Second-order bounds on the dipole moment μ_z of succinic anhydride

Succinic anhydride, C₄H₄O₃, has the SMILES O=C1CCC(=O)O1, whose order numbers its heavy atoms. The conformer taken has these (x, y, z) in Å and their images under (x, y) → (−x, −y): O1 (0, 2.24, −1.30), C2 (−0.03, 1.15, −0.81), C3 (−0.11, 0.76, 0.66), O7 (0, 0, −1.59), H on C3 (0.62, 1.33, 1.23), H on C3 (−1.11, 1.04, 1.02). Ĥ is the Coulomb Hamiltonian of 8 electrons (44 more are frozen) in 8 orbitals: 13a² 11b² 14a² 12b² of Hartree–Fock (RHF) in cc-pVDZ, and the span of their 4 most occupied MP2 natural virtuals. Its rounded integrals define a finite-basis problem, not the continuum one. Energies are in Eh, with totals counted from E(RHF) = −378.445 Eh. The Fock levels are 13a −0.521 (26% on H), 11b −0.485 (33% on O7), 14a −0.483, 12b −0.455, 15a 0.343, 13b 0.380, 16a 0.769 and 14b 0.874. Percentages are uncertified weights of orbitals on atoms (all H together) and, below, of vectors in excitations i → a of the RHF determinant (only the largest are listed).

ψ is the lowest of 900 ¹A states (in C₂), and A is the dipole moment μ_z, Σqz over all charges q, about the centre of nuclear charge (in D). Operators are projected on these states. Enclose ⟨A⟩ in ψ with a width quadratic in the error of the trial states φ: configuration interaction truncated by excitation rank. A sharp floor under the second level may be used. Bounds are rounded outwards. Widths are taken from the printed bounds; other table entries, intermediate steps and diagnostics use unrounded values.

As exceptions, shares of the width and ratios quoted in the text come from the printed numbers. The bound s on the sine of φ's angle to ψ is rounded up.

The one-electron matrix of A has the rounded eigenvalues −2.5, 0.64, 1.61, 2.08, 2.45, 2.46, 2.52, 3.54, and the frozen electrons add −3.91. Filling the unrounded ones from either end with 4 pairs gives A₋ = −0.3 ≤ A ≤ A₊ = 18.1. The second ¹A level (49% 14a → 15a), rounded down, is β = 0.360. A verified Cholesky factorization of Ĥ − β plus a rank-one term proves that only ψ lies below it (this step needs the whole matrix, and is not timed below). Let E and a be the means in φ, r = (Ĥ − E)φ, σ = ‖r‖ and f = (A − a)φ. By Temple and Eckart, the sine of φ's angle to ψ is at most s = σ/√(σ² + (β − E)²).

For x ⊥ φ, subtracting [Ĥ, |x⟩⟨φ| − |φ⟩⟨x|] from A leaves ⟨A⟩ unchanged since ψ is an eigenstate (the hypervirial theorem). In φ, the mean becomes a′ = a − 2⟨r, x⟩ and the spread ρ = ‖f − Kx‖, where K is Ĥ − E projected off φ. Splitting ψ along and across φ then puts ⟨A⟩ between a′ ∓ 2sρ + s²(A∓ − a′ ∓ 2σ‖x‖), and solving Kx ≈ f removes the term linear in s.

CISDTQ5 has E = −0.0632 and σ = 0.008559, so s = 0.008559/√(0.008559² + 0.4232²) ≈ 0.0203. It has a = 5.09685, ‖f‖ = 2.307 and ⟨r, f⟩ = 2.25×10⁻⁶. On f, K has mean 0.85072 and root mean square 0.88986, so the best multiple is x = (0.85072/0.88986²) f = 1.07 f, with ρ = 2.307×√(1 − (0.85072/0.88986)²) ≈ 0.677. With x minimizing ρ among m vectors f, Kf, …:
m | ms | ρ | ‖x‖ | a′ | 2sρ | lower | upper
0 | – | 2.31 | 0 | 5.09685 | 0.0933 | 5.00 | 5.20
1 | 3 | 0.677 | 2.48 | 5.09685 | 0.0274 | 5.067 | 5.130
2 | 5 | 0.348 | 2.82 | 5.09725 | 0.0141 | 5.080 | 5.117
4 | 7 | 0.0806 | 3.01 | 5.09689 | 0.00326 | 5.091 | 5.106
8 | 9 | 0.00449 | 3.03 | 5.09695 | 0.000181 | 5.0945 | 5.1025
16 | 14 | 2.95×10⁻⁵ | 3.03 | 5.09695 | 1.19×10⁻⁶ | 5.0947 | 5.1023

At m = 8 the bounds are 5.09695 − 0.000181 − 0.000409×(5.40 + 0.052) and 5.09695 + 0.000181 + 0.000409×(13.00 + 0.052). The two terms in ρ are then 4.5% of the width, against 93% at m = 0. The last x is 85% 13a → 15a and 6.4% 14a → 16a, and its largest contributions to a′ − a are 2.4×10⁻⁵ (13a² 11b² 14a 12b → 15a² 13b² 16a 14b), 1.1×10⁻⁵ (13a² 11b 14a² 12b → 15a² 13b 16a² 14b) and 9.2×10⁻⁶ (13a² 11b 14a 12b² → 15a² 13b 16a 14b²).

Diagonalization gives 5.096964, from which these errors are counted. Each row uses the first m within 15% of its best width, and the last column divides its width by 0.0564, the distance from RHF's 5.0406 to the uncertified true 5.0970 (A₋ or A₊ marks a bound no better than that):
φ | dimension | σ | s | error of a | of the last a′ | width at m = 0 | m used | lower | upper | relative width
RHF | 1 | 0.335 | 0.681 | −0.056 | −0.030 | 15 | 2 | 0 | 13 | 230
CISD | 81 | 0.0754 | 0.177 | −0.00073 | −0.0013 | 2.3 | 4 | 4.87 | 5.56 | 12
CISDT | 289 | 0.0726 | 0.170 | −0.0055 | −0.0015 | 2.2 | 4 | 4.88 | 5.53 | 12
CISDTQ | 611 | 0.00927 | 0.0219 | 3.4×10⁻⁵ | −1.8×10⁻⁵ | 0.22 | 8 | 5.0941 | 5.1035 | 0.17
CISDTQ5 | 819 | 0.00856 | 0.0203 | −0.00011 | −1.7×10⁻⁵ | 0.20 | 8 | 5.0945 | 5.1025 | 0.14
CISDTQ56 | 891 | 0.000629 | 0.00149 | 6.7×10⁻⁷ | −7.9×10⁻⁸ | 0.014 | 16 | 5.096952 | 5.096994 | 0.00074

From CISD to CISDTQ56, s falls 120-fold, the plain width 160-fold and the corrected one 16000-fold. The RHF value, 5.0405503, is first excluded by CISDTQ, and CISDTQ56 proves that correlation in this space raises ⟨A⟩ by 0.056401 to 0.056444 D. ⟨A⟩ is positive, as CISD is the first to prove. Of the uncertified shift, 0.0564, changes of occupation (chiefly 13a −0.017, 11b −0.031, 12b −0.015, 15a +0.025 and 13b +0.024) supply 0.0404. The other 0.0160 is off-diagonal, A_pq times the density matrix, with its largest terms from 13a–15a (2×1.47×0.00672 ≈ 0.020), 14a–16a (2×0.813×(−0.00604) ≈ −0.0098) and 11b–13b (2×0.337×0.0131 ≈ 0.0088).